Raising a lower bound with dressed operators: 10 electrons in 8 orbitals of dihydroxycarbene

Dihydroxycarbene (CH₂O₂, SMILES O[C]O, with its heavy atoms numbered from the left). Bond lengths in Å: C–O3 1.29; O3–H5 0.99. We keep 10 electrons in 8 atom-centred combinations of RHF/6-31G* orbitals, and freeze the other 14. They are 1 = sp(C→O3), 2 = sp(O3→C), 3 = sp(O3→H5), 4 = s(H5), 5 = sp(O3), 6 = p(O1), 7 = p(O3), 8 = p(C).

Let a_p and b_p remove an up and a down electron from orbital p, and E_pq = a_p†a_q + b_p†b_q. Then H = Σ h_pq E_pq + ½ Σ (pq|rs) (E_pq E_rs − δ_qr E_ps) is defined by these rounded integrals, with h_pq = h_qp and (pq|rs) = (qp|rs) = (rs|pq). Any others are set to zero. That can drop small repulsion integrals. With that and the rounding, this H is only a model of the active space. Energies are in millihartree.
h11 = −4226, h22 = −6344, h33 = −6183, h44 = −3782, h55 = −5729, h66 = −3252, h77 = −5690, h88 = −3602, h12 = −662, h13 = −184, h14 = −21, h15 = −78, h23 = −148, h24 = −229, h25 = −199, h34 = −362, h35 = −166, h45 = −156, h67 = −24, h68 = −107, h78 = −93
(11|11) = 791, (11|22) = 586, (11|33) = 438, (11|44) = 296, (11|55) = 410, (11|66) = 352, (11|77) = 449, (11|88) = 625, (22|22) = 1098, (22|33) = 830, (22|44) = 413, (22|55) = 728, (22|66) = 264, (22|77) = 803, (22|88) = 429, (33|33) = 1048, (33|44) = 538, (33|55) = 746, (33|66) = 237, (33|77) = 790, (33|88) = 342, (44|44) = 773, (44|55) = 395, (44|66) = 221, (44|77) = 424, (44|88) = 254, (55|55) = 888, (55|66) = 213, (55|77) = 724, (55|88) = 326, (66|66) = 799, (66|77) = 234, (66|88) = 360, (77|77) = 799, (77|88) = 360, (88|88) = 647
(12|12) = 21, (13|13) = 8, (15|15) = 15, (17|17) = 7, (18|18) = 64, (23|23) = 75, (24|24) = 7, (25|25) = 51, (27|27) = 90, (34|34) = 19, (35|35) = 67, (37|37) = 73, (45|45) = 10, (47|47) = 6, (57|57) = 84, (68|68) = 5, (78|78) = 5
(11|12) = 42, (11|13) = −18, (11|14) = −22, (11|15) = −55, (11|23) = 6, (11|24) = 20, (11|25) = 15, (11|34) = −6, (11|35) = −32, (11|45) = 9, (11|68) = −10, (11|78) = 6, (22|12) = 25, (22|13) = 16, (22|14) = −15, (22|15) = −10, (22|24) = 46, (22|25) = 40, (22|34) = −31, (22|35) = −45, (22|45) = 24, (22|67) = 5, (22|68) = −7, (33|12) = −6, (33|13) = 41, (33|14) = −9, (33|15) = 20, (33|23) = 28, (33|24) = 25, (33|25) = −27, (33|34) = −6, (33|35) = 61, (33|67) = 7, (33|78) = −16, (44|12) = 4, (44|13) = 21, (44|14) = −9, (44|15) = 5, (44|23) = 21, (44|24) = −10, (44|25) = −24, (44|34) = 40, (44|35) = 31, (44|45) = −38, (55|12) = −9, (55|13) = 30, (55|14) = −9, (55|15) = 35, (55|23) = −68, (55|24) = 33, (55|25) = 29, (55|34) = −29, (55|35) = 24, (55|45) = 31, (55|67) = 5, (55|68) = −5, (55|78) = −14, (66|12) = −4, (66|15) = −24, (66|23) = 13, (66|35) = −9, (66|45) = −5, (66|67) = 6, (66|68) = −10, (66|78) = −5, (77|12) = 4, (77|13) = 24, (77|14) = −8, (77|15) = 12, (77|24) = 29, (77|25) = 26, (77|34) = −17, (77|35) = 22, (77|45) = 15, (77|67) = 6, (77|68) = −5, (77|78) = −10, (88|12) = 11, (88|13) = −16, (88|14) = −14, (88|15) = −39, (88|23) = 6, (88|24) = 13, (88|25) = 13, (88|34) = −4, (88|35) = −22, (88|45) = 6, (88|68) = −5, (88|78) = −5
(12|15) = −8, (12|23) = 6, (12|35) = −9, (12|78) = 7, (13|25) = −7, (13|35) = 12, (15|23) = −10, (15|35) = 13, (16|18) = −4, (17|18) = 13, (17|27) = 9, (17|37) = 7, (17|57) = 9, (18|27) = 21, (18|37) = 6, (18|47) = 4, (18|48) = −5, (18|57) = 9, (18|58) = −9, (23|24) = −8, (23|25) = −32, (23|34) = 11, (23|35) = −7, (23|45) = −12, (24|25) = 10, (24|34) = −4, (24|35) = −8, (25|34) = −10, (25|35) = −35, (25|45) = 12, (27|28) = 4, (27|37) = 36, (27|47) = 7, (27|57) = 46, (27|58) = −5, (34|35) = 5, (34|45) = −5, (35|45) = −9, (35|78) = −5, (37|38) = −5, (37|47) = 4, (37|57) = 36, (37|58) = −5, (38|57) = −4, (47|57) = 7, (57|58) = −7

E₀ is the lowest energy of this finite-basis H for 10 electrons with total spin 0. ⟨H⟩ is linear in the moments γ_pq = ⟨E_pq⟩ and Γ(pq|rs) = ⟨E_pq E_rs⟩ − δ_qr γ_ps, the spin-free one- and two-electron reduced density matrices (RDMs). As H is real, we can take the state to be real, with γ_pq = γ_qp and Γ(pq|rs) = Γ(rs|pq) = Γ(qp|sr). Minimizing ⟨H⟩ over all values of the moments that meet a chosen set of necessary conditions is a semidefinite program, and gives a lower bound (the variational 2-RDM method, or bootstrap).

Our operators are the excitations E_pq, the triplet excitations M_pq = √6 b_p†a_q, the singlet pairs S_pq = b_q a_p + b_p a_q, the triplet pairs T_pq = √6 a_q a_p, the hole pairs S† and T†, and c_p = √2 a_p and c†. The square roots only clear fractions. Averaging a state over all directions of its spin leaves γ and Γ unchanged, so we always do so, for trial states too. Then γ and Γ determine the averages of our operators' products. Normal ordering gives
⟨M_pq†M_rs⟩ = 3δ_pr γ_qs − Γ(qp|rs) − 2Γ(qs|rp)
⟨S_pq†S_rs⟩ = Γ(pr|qs) + Γ(ps|qr)
⟨T_pq†T_rs⟩ = Γ(pr|qs) − Γ(ps|qr)

The N-representability conditions that we impose are:
- Sum rules, two for the number of electrons and one for the total spin: Σ γ_pp = 10, Σ_r Γ(pq|rr) = 9γ_pq and Σ_r Γ(pr|rq) = −3γ_pq.
- Box bounds: 0 ≤ γ_pp ≤ 2, 0 ≤ Γ(pp|qq) ≤ 4, and any other γ is within ±1 and Γ within ±2.
- ⟨A†A⟩ ≥ 0 for each single operator A above.
- The square O†O has ⟨O†O⟩ ≥ 0 for every real combination O of the operators in a chosen basis, so that their moment matrix ⟨A†B⟩ is positive semidefinite. It has a block for each type of operator, and the constant 1 counts as type E. Complete blocks give the P (S, T), Q (S†, T†) and G (E, M) conditions.

This H is small enough to diagonalize, so we do that first. To make a trial state, we take the main kets of the exact lowest state, and optimize and round their amplitudes. This trial state, which we don't normalize, gives an upper bound. In its kets, pq creates the singlet pair a_p†b_q† + a_q†b_p†, and pp creates a_p†b_p†.
ψ = 100|22 33 55 66 77⟩ + 91|12 33 55 66 77⟩ + 89|22 34 55 66 77⟩ + 75|12 34 55 66 77⟩ + 63|11 33 55 66 77⟩ + 54|22 33 55 66 78⟩ + 53|22 44 55 66 77⟩ + 47|11 34 55 66 77⟩ + 43|22 34 55 66 78⟩ + 40|12 44 55 66 77⟩ + 39|12 33 55 66 78⟩ + 38|22 33 55 68 77⟩ + 36|22 34 55 68 77⟩ + 33|12 33 55 68 77⟩ + 28|12 34 55 68 77⟩ + 26|12 34 55 66 78⟩ + 23|22 44 55 68 77⟩ + 22|11 33 55 68 77⟩ + 22|11 44 55 66 77⟩ + 21|22 44 55 66 78⟩ + 20|11 33 55 66 78⟩ − 18|22 33 55 67 88⟩ + 17|11 34 55 68 77⟩ + 16|12 44 55 68 77⟩ + 15|22 33 55 66 88⟩ − 15|22 34 55 67 88⟩ + 13|11 34 55 66 78⟩ − 12|12 33 55 67 88⟩ + 12|12 44 55 66 78⟩ + 10|22 34 55 66 88⟩ + 9|11 44 55 68 77⟩ − 9|12 34 55 67 88⟩ + 8|12 33 55 66 88⟩ − 8|22 44 55 67 88⟩ + 7|22 33 55 77 88⟩ + 7|22 34 55 77 88⟩ − 6|11 33 55 67 88⟩ + 6|12 33 55 77 88⟩ − 6|13 22 55 66 77⟩ + 5|11 44 55 66 78⟩ + 5|12 34 55 66 88⟩ + 5|12 34 55 77 88⟩ − 5|14 22 55 66 77⟩ + 5|22 44 55 77 88⟩ + 4|11 33 55 66 88⟩ + 4|11 33 55 77 88⟩ − 4|11 34 55 67 88⟩ − 4|12 44 55 67 88⟩ + 4|22 44 55 66 88⟩ − 4|24 33 55 66 77⟩ − 3|11 22 33 55 66⟩ + 3|11 34 55 77 88⟩ + 3|12 44 55 77 88⟩ − 3|14 33 55 66 77⟩ − 3|15 22 33 66 77⟩ − 3|22 33 44 66 77⟩ − 2|11 22 34 55 66⟩ + 2|11 23 55 66 77⟩ + 2|11 24 55 66 77⟩ + 2|11 34 55 66 88⟩ − 2|11 44 55 67 88⟩ − 2|12 33 44 66 77⟩ − 2|12 35 44 66 77⟩ + 2|12 44 55 66 88⟩ + 2|14 22 33 66 77⟩ + 2|14 23 55 66 77⟩ − 2|14 33 55 68 77⟩ − 2|15 22 34 66 77⟩ + 2|18 27 33 55 66⟩ − 2|22 35 44 66 77⟩ + 2|22 37 48 55 66⟩ − 2|24 33 55 68 77⟩ − |11 22 34 66 77⟩ − |11 25 33 66 78⟩ − |11 25 34 66 78⟩ − |11 35 44 66 77⟩ − |12 33 44 55 66⟩ − |12 35 44 66 78⟩ − |13 22 55 68 77⟩ + |13 28 47 55 66⟩ − |14 22 55 68 77⟩ + |15 22 34 66 78⟩ + |17 24 38 55 66⟩ − |24 33 55 66 78⟩
Its energy is U ≈ −30753.911, and its correlation energy, counted from the determinant of its most occupied natural orbitals, is 54. The orbitals hold 0.69, 1.31, 1.32, 0.68, 2.00, 1.80, 1.76 and 0.44 electrons. By the gap we mean U minus the lower bound, and by a gain or loss a rise or fall of the lower bound. We also solve with complete blocks beforehand, and use that bound and E₀ to judge our progress and decide when to stop.

We start with these operators in the basis:
Complete blocks: E, S†, T†
The bound is then −30772.48.

The solver's cost grows with the size of the moment matrix, so here we add dressed operators: fixed combinations of up to 7 terms, each of which takes only one row. To find candidates, we take the matrix that each block would have if it were complete, as 1 − θ times its value at the minimizer plus θ times its value in ψ. We search it for small submatrices with a negative eigenvalue, and round the lowest eigenvectors of the most promising. There are three ways to use each: imposing only its own square, adding it to the basis as one operator, so that it can mix with the others in its block, and adding each of its terms separately. Each way includes the one before. At each step we try each candidate as one operator, and keep the one that gains most. Afterwards we compare the three ways for the winner and a random sample of the others. Choices are made before rounding, and ties or very near ties are broken arbitrarily. Gains, losses and computed bounds follow from the rounded gaps, so a very small gain or loss shows as zero. Moments, matrix entries, weights and other diagnostics are each rounded from unrounded values, so they can disagree in the last digits, or show as zero when small. Numbers are computed in floating point unless they are called proved. Proved bounds are rounded outwards, and the windows between them come from the printed numbers, as do percentages. By the minimizer we mean the optimal moments, taken near their analytic centre if they aren't unique.

The dual solution is a certificate: it writes ⟨H⟩ as the bound plus nonnegative terms, such as weighted squares. A term's slack is its value in ψ, so the slacks add up to the gap and show where the bound, or ψ, falls short. In a tight certificate, an operator's square can therefore have a large weight only if the operator nearly annihilates ψ. A certificate's split into squares isn't unique, so squares that we quote in different places can come from different splits. If a square averages to −v at the minimizer, forcing it up to zero should raise the bound by about kv²/2, where k is its stiffness. A new operator often gains more than that, since it allows other squares too. One extra solve gives the stiffness of every square: 1/k = gᵀ(∇²Φ)⁻¹g, where g is the gradient of that average with respect to the independent moments, and Φ = −μ Σ log det is the interior-point solver's barrier, summed over the blocks and scalar inequalities, at the central path's point with μ = gap/200.

Step 1. The gap is 18.57. We try 14 candidates, and show 6.
Slack in each block or other part of the certificate, leaving out any that rounds to zero: E 9.9, S† 7.7, T† 1.0.
Terms with most slack, taking at most one from each block: the square of S55† + 0.86 S22† + 0.82 S12† + 0.71 S77† + … with weight 64 has 2.6; the square of E11 − 0.93 E44 + 0.84 E88 − 1.07 + … with weight 126 has 2.6.
The minimizer has Γ(33|44) = 0.556 (0.527 in ψ) and Γ(34|34) = 0.313 (0.346 in ψ; coefficient 19 in ⟨H⟩, counting every term with this moment). For A = M34, B = M44 and C = M43,
⟨A†A⟩ = 3γ44 − 2Γ(33|44) − Γ(34|43) = 0.408
⟨A†B⟩ = −3Γ(34|44) = −0.849, ⟨B†B⟩ = 3γ44 − 3Γ(44|44) = 1.650
⟨A†C⟩ = −3Γ(34|34) = −0.94, ⟨B†C⟩ = 3γ34 − 3Γ(34|44) = 1.92, ⟨C†C⟩ = 3γ33 − 2Γ(33|44) − Γ(34|43) = 2.29
So O = A + 0.8B − 0.2C has ⟨O†O⟩ = −0.041, against 0.0077 in ψ.
θ | O | ⟨O†O⟩ | in ψ | k | kv²/2 | gain from its square | as one operator | as separate terms
0.7 | M34 − 0.7 M33 − 0.5 M43 + 0.4 M44 + 0.02 M45 | −0.068 | 0.0081 | 720 | 1.7 | 1.79 | 1.79 | 1.95
0 | M33 − 0.7 M34 + 0.5 M43 | −0.045 | 0.0045 | 1100 | 1.1 | 1.45 | 1.45 | 1.65
0 | M34 + 0.8 M44 − 0.2 M43 | −0.041 | 0.0077 | 1100 | 0.92 | 1.10 | 1.10 | 1.28
0 | S88 + 0.9 S44 + 0.8 S11 − 0.6 S68 − 0.4 S12 − 0.4 S34 + 0.2 S66 | −0.15 | 0.059 | 13 | 0.15 | 0.28 | 0.28 | 1.49
0.7 | S88 + 0.8 S44 − 0.7 S34 − 0.5 S68 + 0.2 S33 − 0.2 S78 + 0.1 S66 | −0.10 | 0.007 | 12 | 0.06 | 0.10 | 0.10 | 1.53
0 | T12 − 0.3 T13 + 0.1 T23 + 0.1 T24 | −0.0038 | 0.0049 | 5000 | 0.04 | 0.06 | 0.06 | 0.08
We keep M34 − 0.7 M33 − 0.5 M43 + 0.4 M44 + 0.02 M45. The operator M44 − 0.7 M43 takes an electron from the antibonding combination of s(H5) and sp(O3→H5), φ4 − 0.7φ3 (where φ_p is orbital p), which holds only 0.02 electrons. So its square averages to only 0.046 in ψ, against 1.6 for M44 alone.

Step 2. The gap is 16.78. We try 14 candidates, and show 5.
The minimizer has Γ(12|21) = 0.520 (0.498 in ψ; coefficient 21 in ⟨H⟩) and Γ(12|31) = −0.040 (−0.029 in ψ; coefficient 0 in ⟨H⟩). For A = T12, B = T13, C = T23 and D = T24,
⟨A†A⟩ = Γ(11|22) − Γ(12|21) = 0.0021
⟨A†B⟩ = Γ(11|23) − Γ(12|31) = 0.0702, ⟨B†B⟩ = Γ(11|33) − Γ(13|31) = 1.370
⟨A†C⟩ = Γ(12|23) − Γ(13|22) = 0.081, ⟨B†C⟩ = Γ(12|33) − Γ(13|32) = 1.841, ⟨C†C⟩ = Γ(22|33) − Γ(23|32) = 2.58
⟨A†D⟩ = Γ(12|24) − Γ(14|22) = 0.059, ⟨B†D⟩ = Γ(12|34) − Γ(14|32) = 1.336, ⟨C†D⟩ = Γ(22|34) − Γ(23|42) = 1.81, ⟨D†D⟩ = Γ(22|44) − Γ(24|42) = 1.35
So O = A − 0.3B + 0.1C + 0.1D has ⟨O†O⟩ = −0.0038, against 0.0049 in ψ.
θ | O | ⟨O†O⟩ | in ψ | k | kv²/2 | gain from its square | as one operator | as separate terms
0 | M21 + M34 + 0.9 M78 + 0.5 M11 − 0.5 M33 − 0.3 M76 | −0.12 | 0.048 | 130 | 0.94 | 1.10 | 1.10 | 1.65
0 | M21 + 0.9 M34 + 0.5 M11 − 0.4 M33 + 0.4 M78 | −0.063 | 0.051 | 290 | 0.58 | 0.59 | 0.64 | 1.16
0.7 | M11 + M21 + 0.9 M34 + 0.5 M78 − 0.47 M33 − 0.3 M12 − 0.16 M76 | −0.10 | 0.015 | 240 | 1.2 | 1.43 | 1.44 | 2.39
0 | S88 + 0.8 S44 − 0.6 S68 − 0.4 S34 + 0.2 S66 | −0.068 | 0.043 | 17 | 0.04 | 0.05 | 0.05 | 0.17
0 | T12 − 0.3 T13 + 0.1 T23 + 0.1 T24 | −0.0038 | 0.0049 | 5400 | 0.04 | 0.07 | 0.07 | 0.09
We keep M11 + M21 + 0.9 M34 + 0.5 M78 − 0.47 M33 − 0.3 M12 − 0.16 M76. The operator M12 − 1.4 M11 takes an electron from the antibonding combination of sp(O3→C) and sp(C→O3), φ2 − 1.4φ1, which holds only 0.015 electrons. So its square averages to only 0.085 in ψ, against 2.4 for M12 alone.

Step 3. The gap is 15.34. We try 14 candidates, and show 6.
The off-diagonal moments that lower the minimizer's energy most, relative to ψ, are γ23 = 0.040 (0.032 in ψ; coefficient −296 in ⟨H⟩), Γ(23|55) = 0.079 (0.064 in ψ; coefficient −136 in ⟨H⟩) and γ68 = 0.560 (0.551 in ψ; coefficient −214 in ⟨H⟩).
The minimizer has Γ(77|88) = 0.641 (0.606 in ψ). For A = M78, B = M88 and C = M67,
⟨A†A⟩ = 3γ88 − 2Γ(77|88) − Γ(78|87) = 0.095
⟨A†B⟩ = −3Γ(78|88) = −0.338, ⟨B†B⟩ = 3γ88 − 3Γ(88|88) = 1.22
⟨A†C⟩ = −3Γ(67|87) = 0.093, ⟨B†C⟩ = −Γ(67|88) − 2Γ(68|87) = −0.58, ⟨C†C⟩ = 3γ77 − 2Γ(66|77) − Γ(67|76) = 0.55
So O = A + 0.4B + 0.2C has ⟨O†O⟩ = −0.014, against 0.0049 in ψ.
θ | O | ⟨O†O⟩ | in ψ | k | kv²/2 | gain from its square | as one operator | as separate terms
0 | M78 + 0.4 M88 + 0.2 M67 | −0.014 | 0.0049 | 990 | 0.10 | 0.10 | 0.31 | 0.53
0.7 | M78 − 0.3 M76 + 0.2 M88 − 0.07 M86 | −0.014 | 0.0025 | 1000 | 0.10 | 0.14 | 0.44 | 0.59
0 | S88 + 0.8 S11 + 0.8 S44 − 0.6 S68 − 0.4 S12 − 0.4 S34 + 0.2 S66 | −0.12 | 0.051 | 24 | 0.17 | 0.37 | 0.37 | 0.89
0.7 | S88 − 0.5 S68 − 0.5 S78 + 0.11 S77 + 0.1 S66 + 0.1 S67 | −0.047 | 0.0033 | 720 | 0.80 | 0.89 | 0.89 | 1.03
0 | S88 + 0.7 S44 − 0.7 S68 − 0.4 S34 + 0.2 S66 | −0.056 | 0.036 | 32 | 0.05 | 0.12 | 0.12 | 0.22
0 | T12 − 0.4 T13 + 0.3 T24 − 0.2 T14 + 0.14 T23 | −0.0040 | 0.0073 | 3600 | 0.03 | 0.04 | 0.04 | 0.04
We keep S88 − 0.5 S68 − 0.5 S78 + 0.11 S77 + 0.1 S66 + 0.1 S67.

Step 4. The gap is 14.45. We try 12 candidates, and show 5.
The minimizer has Γ(12|12) = 0.360 (0.381 in ψ; coefficient 21 in ⟨H⟩) and Γ(11|22) = 0.517 (0.504 in ψ). For A = M22, B = M21, C = M12 and D = M68,
⟨A†A⟩ = 3γ22 − 3Γ(22|22) = 1.530
⟨A†B⟩ = 3γ12 − 3Γ(12|22) = 0.900, ⟨B†B⟩ = 3γ11 − 2Γ(11|22) − Γ(12|21) = 0.536
⟨A†C⟩ = −3Γ(12|22) = −1.901, ⟨B†C⟩ = −3Γ(12|12) = −1.080, ⟨C†C⟩ = 3γ22 − 2Γ(11|22) − Γ(12|21) = 2.379
⟨A†D⟩ = −Γ(22|68) − 2Γ(26|82) = −0.023, ⟨B†D⟩ = −Γ(12|68) − 2Γ(18|62) = −0.037, ⟨C†D⟩ = −Γ(12|86) − 2Γ(16|82) = 0.049, ⟨D†D⟩ = 3γ88 − 2Γ(66|88) − Γ(68|86) = 0.09
So O = A − 0.7B + 0.5C − 0.3D has ⟨O†O⟩ = −0.026, against 0.015 in ψ.
θ | O | ⟨O†O⟩ | in ψ | k | kv²/2 | gain from its square | as one operator | as separate terms
0.7 | M22 − 0.8 M21 + 0.4 M12 − 0.1 M68 | −0.019 | 0.0031 | 2200 | 0.40 | 0.57 | 0.60 | 0.94
0 | M22 − 0.7 M21 + 0.5 M12 − 0.3 M68 | −0.026 | 0.015 | 1400 | 0.47 | 0.50 | 0.70 | 0.94
0 | M11 + 0.9 M21 − 0.4 M12 | −0.013 | 0.011 | 1600 | 0.14 | 0.18 | 0.44 | 0.55
0 | T12 − 0.4 T13 + 0.3 T24 − 0.2 T14 − 0.14 T15 + 0.14 T23 + 0.1 T25 | −0.0048 | 0.0064 | 3300 | 0.04 | 0.05 | 0.05 | 0.05
0 | T12 − 0.45 T13 + 0.3 T24 − 0.17 T14 + 0.15 T23 | −0.0029 | 0.0088 | 3100 | 0.01 | 0.02 | 0.02 | 0.03
We keep M22 − 0.7 M21 + 0.5 M12 − 0.3 M68. The operator M12 + 1.4 M22 puts an electron into the bonding combination of sp(C→O3) and sp(O3→C), φ1 + 1.4φ2, which already holds 1.99 electrons. So its square averages to only 0.078 in ψ, against 2.4 for M12 alone.

Step 5. The gap is 13.75. We try 13 candidates, and show 5.
Terms with most slack: the square of S55† + 0.56 S77† + 0.49 S22† + 0.46 S12† + … with weight 99 has 1.8; the square of E11 − 0.83 E44 + 0.64 E88 − 0.57 E33 + … with weight 116 has 1.5.
The minimizer has Γ(12|12) = 0.370 (0.381 in ψ; coefficient 21 in ⟨H⟩) and Γ(11|22) = 0.510 (0.504 in ψ). For A = M11, B = M21, C = M12 and D = M78,
⟨A†A⟩ = 3γ11 − 3Γ(11|11) = 1.5186
⟨A†B⟩ = −3Γ(11|12) = −0.9099, ⟨B†B⟩ = 3γ11 − 2Γ(11|22) − Γ(12|21) = 0.5547
⟨A†C⟩ = 3γ12 − 3Γ(11|12) = 1.8919, ⟨B†C⟩ = −3Γ(12|12) = −1.1112, ⟨C†C⟩ = 3γ22 − 2Γ(11|22) − Γ(12|21) = 2.398
⟨A†D⟩ = −Γ(11|78) − 2Γ(17|81) = 0.023, ⟨B†D⟩ = −Γ(12|78) − 2Γ(18|72) = −0.034, ⟨C†D⟩ = −Γ(12|87) − 2Γ(17|82) = 0.049, ⟨D†D⟩ = 3γ88 − 2Γ(77|88) − Γ(78|87) = 0.11
So O = A + 0.8B − 0.4C + 0.2D has ⟨O†O⟩ = −0.0060, against 0.0089 in ψ.
θ | O | ⟨O†O⟩ | in ψ | k | kv²/2 | gain from its square | as one operator | as separate terms
0 | M11 + 0.8 M21 − 0.4 M12 + 0.2 M78 | −0.0060 | 0.0089 | 3900 | 0.07 | 0.08 | 0.17 | 0.35
0.7 | S11 + S44 − 0.6 S12 + 0.6 S88 − 0.5 S34 − 0.4 S68 + 0.1 S66 | −0.090 | 0.020 | 52 | 0.21 | 0.36 | 0.36 | 0.70
0 | S11 + 0.9 S44 − 0.6 S12 − 0.5 S34 + 0.3 S88 | −0.039 | 0.020 | 140 | 0.11 | 0.14 | 0.33 | 0.62
0.7 | S11 − S12 + 0.8 S44 − 0.4 S34 + 0.3 S22 + 0.2 S88 | −0.047 | 0.011 | 140 | 0.15 | 0.19 | 0.41 | 0.66
0 | T12 − 0.5 T13 + 0.2 T23 + 0.2 T24 | −0.0045 | 0.0066 | 3300 | 0.03 | 0.03 | 0.03 | 0.04
We keep S11 − S12 + 0.8 S44 − 0.4 S34 + 0.3 S22 + 0.2 S88. The operator S22 − 1.4 S12 takes an electron from the antibonding combination of sp(O3→C) and sp(C→O3), φ2 − 1.4φ1, which holds only 0.015 electrons. So its square averages to only 0.054 in ψ, against 1.6 for S22 alone.

Step 6. The gap is 13.34. We try 16 candidates, and show 6.
Slack by part: E 7.9, M 0.9, S 0.1, S† 3.6, T† 0.8.
θ | O | ⟨O†O⟩ | in ψ | k | kv²/2 | gain from its square | as one operator | as separate terms
0 | M68 − 0.8 M34 + 0.6 M33 + 0.4 M43 − 0.4 M77 − 0.36 M44 − 0.2 M66 | −0.030 | 0.0087 | 230 | 0.10 | 0.09 | 0.25 | 0.99
0.7 | M78 + 0.85 M11 + 0.7 M21 − 0.35 M12 − 0.3 M76 − 0.2 M77 − 0.03 M23 | −0.040 | 0.0061 | 430 | 0.34 | 0.44 | 0.69 | 1.10
0 | S18 − 0.5 S28 − 0.4 S16 − 0.35 S17 + 0.24 S27 + 0.2 S26 | −0.021 | 0.0019 | 1300 | 0.29 | 0.34 | 0.34 | 0.40
0.7 | S18 − 0.5 S28 − 0.34 S16 − 0.3 S17 + 0.2 S26 + 0.2 S27 | −0.020 | 0.0015 | 1400 | 0.28 | 0.35 | 0.35 | 0.40
0.7 | S18 − 0.6 S28 − 0.3 S16 + 0.2 S26 | −0.014 | 0.0022 | 1800 | 0.18 | 0.23 | 0.23 | 0.30
0 | T12 − 0.4 T13 + 0.3 T24 − 0.2 T14 + 0.16 T23 − 0.15 T15 + 0.1 T25 | −0.011 | 0.0067 | 3000 | 0.18 | 0.20 | 0.20 | 0.25
We keep M78 + 0.85 M11 + 0.7 M21 − 0.35 M12 − 0.3 M76 − 0.2 M77 − 0.03 M23. The operator M21 + 0.7 M11 puts an electron into the bonding combination of sp(O3→C) and sp(C→O3), φ2 + 0.7φ1, which already holds 1.99 electrons. So its square averages to only 0.021 in ψ, against 0.58 for M21 alone.

Step 7. The gap is 12.65. We try 14 candidates, and show 5.
The minimizer has Γ(12|31) = −0.042 (−0.029 in ψ; coefficient 0 in ⟨H⟩) and Γ(11|23) = 0.033 (0.027 in ψ; coefficient 12 in ⟨H⟩). For A = T12, B = T13, C = T24 and D = T23,
⟨A†A⟩ = Γ(11|22) − Γ(12|21) = 0.0074
⟨A†B⟩ = Γ(11|23) − Γ(12|31) = 0.0748, ⟨B†B⟩ = Γ(11|33) − Γ(13|31) = 1.382
⟨A†C⟩ = Γ(12|24) − Γ(14|22) = 0.0609, ⟨B†C⟩ = Γ(12|34) − Γ(14|32) = 1.360, ⟨C†C⟩ = Γ(22|44) − Γ(24|42) = 1.376
⟨A†D⟩ = Γ(12|23) − Γ(13|22) = 0.0806, ⟨B†D⟩ = Γ(12|33) − Γ(13|32) = 1.844, ⟨C†D⟩ = Γ(22|34) − Γ(23|42) = 1.814, ⟨D†D⟩ = Γ(22|33) − Γ(23|32) = 2.553
So O = A − 0.6B + 0.3C + 0.2D has ⟨O†O⟩ = −0.0046, against 0.0090 in ψ.
θ | O | ⟨O†O⟩ | in ψ | k | kv²/2 | gain from its square | as one operator | as separate terms
0 | M71 − 0.6 M72 + 0.3 M81 − 0.23 M82 − 0.06 M17 | −0.023 | 0.0091 | 780 | 0.21 | 0.23 | 0.23 | 0.29
0 | S44 − 0.9 S88 − 0.5 S34 + 0.3 S78 + 0.2 S68 | −0.020 | 0.017 | 160 | 0.03 | 0.05 | 0.15 | 0.33
0.7 | S88 − 0.8 S44 − 0.42 S68 + 0.4 S34 − 0.25 S78 + 0.08 S66 + 0.04 S45 | −0.030 | 0.0074 | 210 | 0.09 | 0.15 | 0.19 | 0.37
0 | T12 − 0.5 T13 + 0.31 T24 − 0.2 T14 + 0.2 T23 − 0.14 T15 + 0.1 T25 | −0.0077 | 0.0094 | 2600 | 0.08 | 0.09 | 0.09 | 0.10
0 | T12 − 0.6 T13 + 0.3 T24 + 0.2 T23 | −0.0046 | 0.0090 | 2800 | 0.03 | 0.04 | 0.04 | 0.04
We keep M71 − 0.6 M72 + 0.3 M81 − 0.23 M82 − 0.06 M17. To see why M72 and M82 go together, note that M72|22 34 55 66 78⟩ = −M82|22 34 55 66 77⟩. These kets have amplitudes 43 and 89 in ψ, so they cancel in M72 + 0.48 M82. Its square averages to 0.047 in ψ, against 0.53 for M72 alone.

Step 8. The gap is 12.42. We try 13 candidates, and show 6.
The minimizer has Γ(12|21) = 0.505 (0.498 in ψ; coefficient 21 in ⟨H⟩) and Γ(11|22) = 0.513 (0.504 in ψ). For A = M11 and B = M22,
⟨A†A⟩ = 3γ11 − 3Γ(11|11) = 1.519
⟨A†B⟩ = −Γ(11|22) − 2Γ(12|21) = −1.5229, ⟨B†B⟩ = 3γ22 − 3Γ(22|22) = 1.518
So O = A + B has ⟨O†O⟩ = −0.0088, against 0.0087 in ψ.
θ | O | ⟨O†O⟩ | in ψ | k | kv²/2 | gain from its square | as one operator | as separate terms
0 | M68 − 0.7 M34 + 0.6 M33 + 0.5 M43 − 0.4 M44 − 0.3 M67 + 0.1 M88 | −0.036 | 0.010 | 170 | 0.11 | 0.10 | 0.17 | 0.55
0 | M11 + M22 | −0.0088 | 0.0087 | 1300 | 0.05 | 0.06 | 0.09 | 0.17
0.7 | M68 − 0.7 M34 + 0.57 M33 + 0.43 M43 − 0.3 M44 − 0.2 M67 + 0.18 M88 | −0.034 | 0.0063 | 220 | 0.13 | 0.12 | 0.15 | 0.55
0 | M11 + M22 − 0.2 M25 − 0.15 M15 − 0.05 M23 | −0.017 | 0.0068 | 1300 | 0.19 | 0.19 | 0.23 | 0.42
0 | S34 − 0.9 S44 − 0.8 S11 − 0.5 S33 + 0.45 S12 − 0.05 S55 | −0.019 | 0.026 | 330 | 0.06 | 0.10 | 0.14 | 0.49
0 | T12 − 0.5 T13 + 0.32 T24 − 0.2 T14 + 0.2 T23 − 0.14 T15 + 0.1 T25 | −0.0083 | 0.0089 | 2400 | 0.08 | 0.10 | 0.10 | 0.10
We keep M11 + M22 − 0.2 M25 − 0.15 M15 − 0.05 M23. The sum M11 + M22 is √6 times the spin-lowering operator of sp(C→O3) and sp(O3→C) together, whose spins largely cancel: its square averages to 0.009 in ψ, against 1.5 for M22 alone.

Step 9. The gap is 12.19. We try 12 candidates, and show 6.
θ | O | ⟨O†O⟩ | in ψ | k | kv²/2 | gain from its square | as one operator | as separate terms
0 | M33 − 0.7 M34 + 0.6 M68 + 0.5 M43 − 0.3 M67 | −0.017 | 0.015 | 380 | 0.05 | 0.05 | 0.18 | 0.36
0.7 | M68 + 0.86 M33 − 0.7 M34 + 0.4 M43 − 0.2 M67 + 0.2 M88 | −0.026 | 0.0054 | 260 | 0.09 | 0.08 | 0.14 | 0.37
0 | S88 − 0.8 S44 + 0.5 S34 − 0.4 S68 − 0.3 S78 − 0.1 S33 + 0.1 S66 | −0.021 | 0.013 | 180 | 0.04 | 0.06 | 0.13 | 0.33
0 | S88 − 0.6 S44 − 0.4 S68 − 0.24 S78 + 0.23 S33 + 0.1 S66 | −0.0090 | 0.012 | 350 | 0.01 | 0.02 | 0.13 | 0.30
0 | S18 − 0.8 S28 − 0.35 S16 + 0.3 S26 + 0.12 S27 | −0.0057 | 0.0018 | 1500 | 0.02 | 0.03 | 0.03 | 0.03
0 | T12 − 0.42 T13 + 0.29 T24 − 0.16 T15 − 0.15 T14 + 0.14 T23 + 0.12 T25 | −0.0011 | 0.0064 | 4700 | <0.01 | 0.01 | 0.01 | 0.01
We keep M33 − 0.7 M34 + 0.6 M68 + 0.5 M43 − 0.3 M67. Note that M68|22 34 55 67 88⟩ = −M67|22 34 55 68 77⟩. These kets have amplitudes −15 and 36 in ψ, so they cancel in M68 − 0.42 M67. Its square averages to 0.025 in ψ, against 0.087 for M68 alone.

Step 10. The gap is 12.01. We try 10 candidates, and show 6.
The minimizer has Γ(18|81) = −0.158 (−0.138 in ψ; coefficient 64 in ⟨H⟩) and Γ(12|88) = 0.411 (0.397 in ψ; coefficient 22 in ⟨H⟩). For A = S18, B = S28, C = S16 and D = S26,
⟨A†A⟩ = Γ(11|88) + Γ(18|81) = 0.1145
⟨A†B⟩ = Γ(12|88) + Γ(18|82) = 0.1977, ⟨B†B⟩ = Γ(22|88) + Γ(28|82) = 0.341
⟨A†C⟩ = Γ(11|68) + Γ(16|81) = 0.1891, ⟨B†C⟩ = Γ(12|68) + Γ(18|62) = 0.2801, ⟨C†C⟩ = Γ(11|66) + Γ(16|61) = 0.626
⟨A†D⟩ = Γ(12|86) + Γ(16|82) = 0.2405, ⟨B†D⟩ = Γ(22|68) + Γ(26|82) = 0.371, ⟨C†D⟩ = Γ(12|66) + Γ(16|62) = 0.839, ⟨D†D⟩ = Γ(22|66) + Γ(26|62) = 1.162
So O = A − 0.5B − 0.4C + 0.22D has ⟨O†O⟩ = −0.0043, against 0.0027 in ψ.
θ | O | ⟨O†O⟩ | in ψ | k | kv²/2 | gain from its square | as one operator | as separate terms
0 | M33 + M44 + 0.5 M52 + 0.1 M24 | −0.0043 | 0.0078 | 710 | 0.01 | 0.01 | 0.09 | 0.30
0.7 | M71 − 0.49 M72 + 0.34 M81 − 0.22 M82 + 0.1 M28 − 0.04 M73 − 0.025 M26 | −0.0061 | 0.0021 | 4700 | 0.09 | 0.15 | 0.16 | 0.21
0 | S44 − 0.9 S88 − 0.5 S34 + 0.3 S78 + 0.2 S68 | −0.018 | 0.017 | 160 | 0.03 | 0.04 | 0.12 | 0.28
0 | S88 − 0.9 S44 + 0.5 S34 − 0.4 S68 − 0.3 S78 + 0.1 S45 + 0.1 S66 | −0.027 | 0.015 | 150 | 0.05 | 0.09 | 0.18 | 0.32
0.7 | S88 − 0.7 S44 − 0.4 S68 + 0.38 S34 − 0.25 S78 + 0.08 S66 | −0.019 | 0.0058 | 270 | 0.05 | 0.08 | 0.13 | 0.28
0 | S18 − 0.5 S28 − 0.4 S16 + 0.22 S26 | −0.0043 | 0.0027 | 2600 | 0.02 | 0.03 | 0.03 | 0.04
We keep S88 − 0.9 S44 + 0.5 S34 − 0.4 S68 − 0.3 S78 + 0.1 S45 + 0.1 S66. Note that S44|12 44 55 66 77⟩ = S34|12 34 55 66 77⟩. These kets have amplitudes 40 and 75 in ψ, so they cancel in S44 − 0.53 S34. Its square averages to 0.0056 in ψ, against 0.32 for S44 alone.

Step 11. The gap is 11.83. We try 13 candidates, and show 6.
The minimizer has Γ(33|44) = 0.540 (0.527 in ψ) and Γ(34|34) = 0.339 (0.346 in ψ; coefficient 19 in ⟨H⟩). For A = M33, B = M34, C = M43 and D = M68,
⟨A†A⟩ = 3γ33 − 3Γ(33|33) = 1.5907
⟨A†B⟩ = 3γ34 − 3Γ(33|34) = 0.8507, ⟨B†B⟩ = 3γ44 − 2Γ(33|44) − Γ(34|43) = 0.4583
⟨A†C⟩ = −3Γ(33|34) = −1.9197, ⟨B†C⟩ = −3Γ(34|34) = −1.0155, ⟨C†C⟩ = 3γ33 − 2Γ(33|44) − Γ(34|43) = 2.338
⟨A†D⟩ = −Γ(33|68) − 2Γ(36|83) = −0.0021, ⟨B†D⟩ = −Γ(34|86) − 2Γ(36|84) = −0.015, ⟨C†D⟩ = −Γ(34|68) − 2Γ(38|64) = 0.018, ⟨D†D⟩ = 3γ88 − 2Γ(66|88) − Γ(68|86) = 0.099
So O = A − 0.9B + 0.42C − 0.2D has ⟨O†O⟩ = −0.0054, against 0.0056 in ψ.
θ | O | ⟨O†O⟩ | in ψ | k | kv²/2 | gain from its square | as one operator | as separate terms
0 | M33 + 0.7 M44 − 0.6 M34 − 0.6 M53 + 0.4 M52 − 0.2 M35 − 0.2 M45 | −0.014 | 0.017 | 430 | 0.04 | 0.04 | 0.24 | 0.47
0.7 | M33 − 0.93 M34 + 0.4 M43 + 0.4 M51 − 0.4 M53 − 0.1 M68 − 0.02 M45 | −0.012 | 0.0035 | 1000 | 0.07 | 0.09 | 0.20 | 0.46
0 | M33 − 0.9 M34 + 0.42 M43 − 0.2 M68 | −0.0054 | 0.0056 | 2000 | 0.03 | 0.02 | 0.13 | 0.19
0 | S18 − 0.6 S28 − 0.2 S17 + 0.2 S27 | −0.0049 | 0.0053 | 2100 | 0.03 | 0.02 | 0.02 | 0.03
0.7 | S18 − 0.6 S28 − 0.36 S16 − 0.25 S17 + 0.24 S26 + 0.2 S27 − 0.04 S38 | −0.010 | 0.0011 | 1800 | 0.09 | 0.09 | 0.09 | 0.11
0 | T18 − 0.7 T28 − 0.3 T16 − 0.22 T17 + 0.22 T26 + 0.2 T27 − 0.02 T57 | −0.0018 | 0.0034 | 1100 | <0.01 | 0.00 | 0.00 | 0.00
We keep M33 + 0.7 M44 − 0.6 M34 − 0.6 M53 + 0.4 M52 − 0.2 M35 − 0.2 M45. The sum M33 + M44 is √6 times the spin-lowering operator of sp(O3→H5) and s(H5) together, whose spins largely cancel: its square averages to 0.008 in ψ, against 1.6 for M44 alone.

Step 12. The gap is 11.59. We try 11 candidates, and show 5.
θ | O | ⟨O†O⟩ | in ψ | k | kv²/2 | gain from its square | as one operator | as separate terms
0 | M51 + 0.84 M33 − 0.7 M34 + 0.4 M43 + 0.04 M25 | −0.0083 | 0.0078 | 460 | 0.02 | 0.02 | 0.07 | 0.27
0 | M33 − 0.9 M34 + 0.8 M51 + 0.45 M43 − 0.2 M68 | −0.0089 | 0.0085 | 460 | 0.02 | 0.02 | 0.10 | 0.29
0 | S12 − 0.9 S11 + 0.45 S34 − 0.4 S22 − 0.4 S33 − 0.03 S55 | −0.0081 | 0.013 | 540 | 0.02 | 0.02 | 0.23 | 0.38
0.7 | S12 − 0.84 S11 − 0.39 S22 + 0.05 S14 − 0.04 S78 + 0.02 S25 − 0.01 S55 | −0.0046 | 0.0015 | 1600 | 0.02 | 0.02 | 0.17 | 0.41
0 | T12 − 0.36 T13 + 0.24 T24 − 0.17 T15 − 0.16 T14 + 0.13 T23 + 0.12 T25 | −0.00085 | 0.0056 | 5000 | <0.01 | 0.00 | 0.00 | 0.00
We keep S12 − 0.9 S11 + 0.45 S34 − 0.4 S22 − 0.4 S33 − 0.03 S55. Note that S34|12 34 55 66 77⟩ = S33|12 33 55 66 77⟩ and S34|14 23 55 66 77⟩ = −0.5 S33|12 33 55 66 77⟩. In ψ, |12 34 55 66 77⟩, |14 23 55 66 77⟩ and |12 33 55 66 77⟩ have amplitudes 75, 2 and 91, so they cancel in S34 − 0.81 S33. Its square averages to 0.011 in ψ, against 1.0 for S34 alone.

Step 13. The gap is 11.36. We try 11 candidates, and show 6.
Off the diagonal, the energy is lowered most by γ23 = 0.039 (0.032 in ψ; coefficient −296 in ⟨H⟩), γ68 = 0.561 (0.551 in ψ; coefficient −214 in ⟨H⟩), Γ(23|55) = 0.080 (0.064 in ψ; coefficient −136 in ⟨H⟩) and γ24 = 0.0005 (−0.0025 in ψ; coefficient −458 in ⟨H⟩).
θ | O | ⟨O†O⟩ | in ψ | k | kv²/2 | gain from its square | as one operator | as separate terms
0 | M33 − 0.9 M34 + 0.9 M51 + 0.42 M43 − 0.2 M68 | −0.011 | 0.0060 | 400 | 0.02 | 0.03 | 0.14 | 0.28
0.7 | M51 + 0.94 M33 − 0.86 M34 + 0.39 M43 − 0.1 M68 + 0.03 M11 | −0.012 | 0.0038 | 410 | 0.03 | 0.04 | 0.11 | 0.28
0 | M68 − 0.5 M67 + 0.5 M88 − 0.26 M87 − 0.13 M86 | −0.0048 | 0.0032 | 1300 | 0.01 | 0.01 | 0.04 | 0.26
0 | M71 − 0.56 M72 + 0.28 M81 − 0.2 M82 + 0.1 M28 | −0.0028 | 0.0040 | 3400 | 0.01 | 0.02 | 0.07 | 0.09
0 | S18 − 0.5 S16 − 0.5 S28 − 0.3 S17 + 0.3 S26 + 0.2 S27 − 0.04 S46 | −0.0086 | 0.0020 | 1900 | 0.07 | 0.07 | 0.07 | 0.09
0.7 | S18 − 0.6 S28 − 0.35 S16 − 0.23 S17 + 0.22 S26 + 0.2 S27 | −0.0073 | 0.0010 | 2000 | 0.05 | 0.06 | 0.06 | 0.07
We keep M33 − 0.9 M34 + 0.9 M51 + 0.42 M43 − 0.2 M68. Note that M33|12 34 55 66 77⟩ = −M43|12 33 55 66 77⟩. These kets have amplitudes 75 and 91 in ψ, so they cancel in M33 + 0.82 M43. Its square averages to 0.019 in ψ, against 1.6 for M33 alone.

With 13 dressed operators, the bound is −30765.13 and the gap is 11.22. We stop here, because the gap meets our target of 11.24. We did try 11 more candidates, which would have gained up to 0.22, but we leave them out. The operators' squares alone would leave a gap of 13.33, and their separate terms (40 operators) would leave 10.44.
For comparison, a greedy search with up to 13 plain operators, which also adds many operators at once and prunes them, picks these, with the gap after each: M12, M21, M22, M33, M34, M43, M76 and M78 → 14.13; M45 → 13.81; M11, M68 and M88 → 13.16; M66 → 12.99.

Completing every block, which gives all of P, Q and G, would leave a gap of 9.25. Adding the T1 and T2 conditions as well, ⟨O†O + OO†⟩ ≥ 0 for every cubic O, would leave 4.21.

The sum-of-squares certificate for the conditions that we chose, rounded to rational numbers and verified in exact arithmetic, proves E₀ ≥ −30765.14. These are some of its main squares:
weight | operator | slack
312 | E11 + 0.68 E21 + 0.53 E88 − 0.95 + … | 0.8
227 | E44 + 0.71 E34 − 0.38 E22 − 0.7 + … | 0.8
159 | E33 − 0.62 E34 + 0.45 E21 − 0.43 E22 + … | 0.5
104 | E81 + 0.55 E72 + 0.54 E71 − 0.3 E82 + … | 0.4
60 | S12† + 0.9 S22† + 0.39 S11† + 0.32 S77† + … | 0.3
16 | T28† + 0.61 T27† − 0.43 T17† + 0.37 T18† + … | 0.1

With the trial state, we have proved −30765.14 ≤ E₀ ≤ −30753.91, a window of 11.23, or 21% of ψ's correlation energy. Our earlier diagonalization gave E₀ ≈ −30757.99, so the lower bound is off by 7.15 and the upper by 4.08.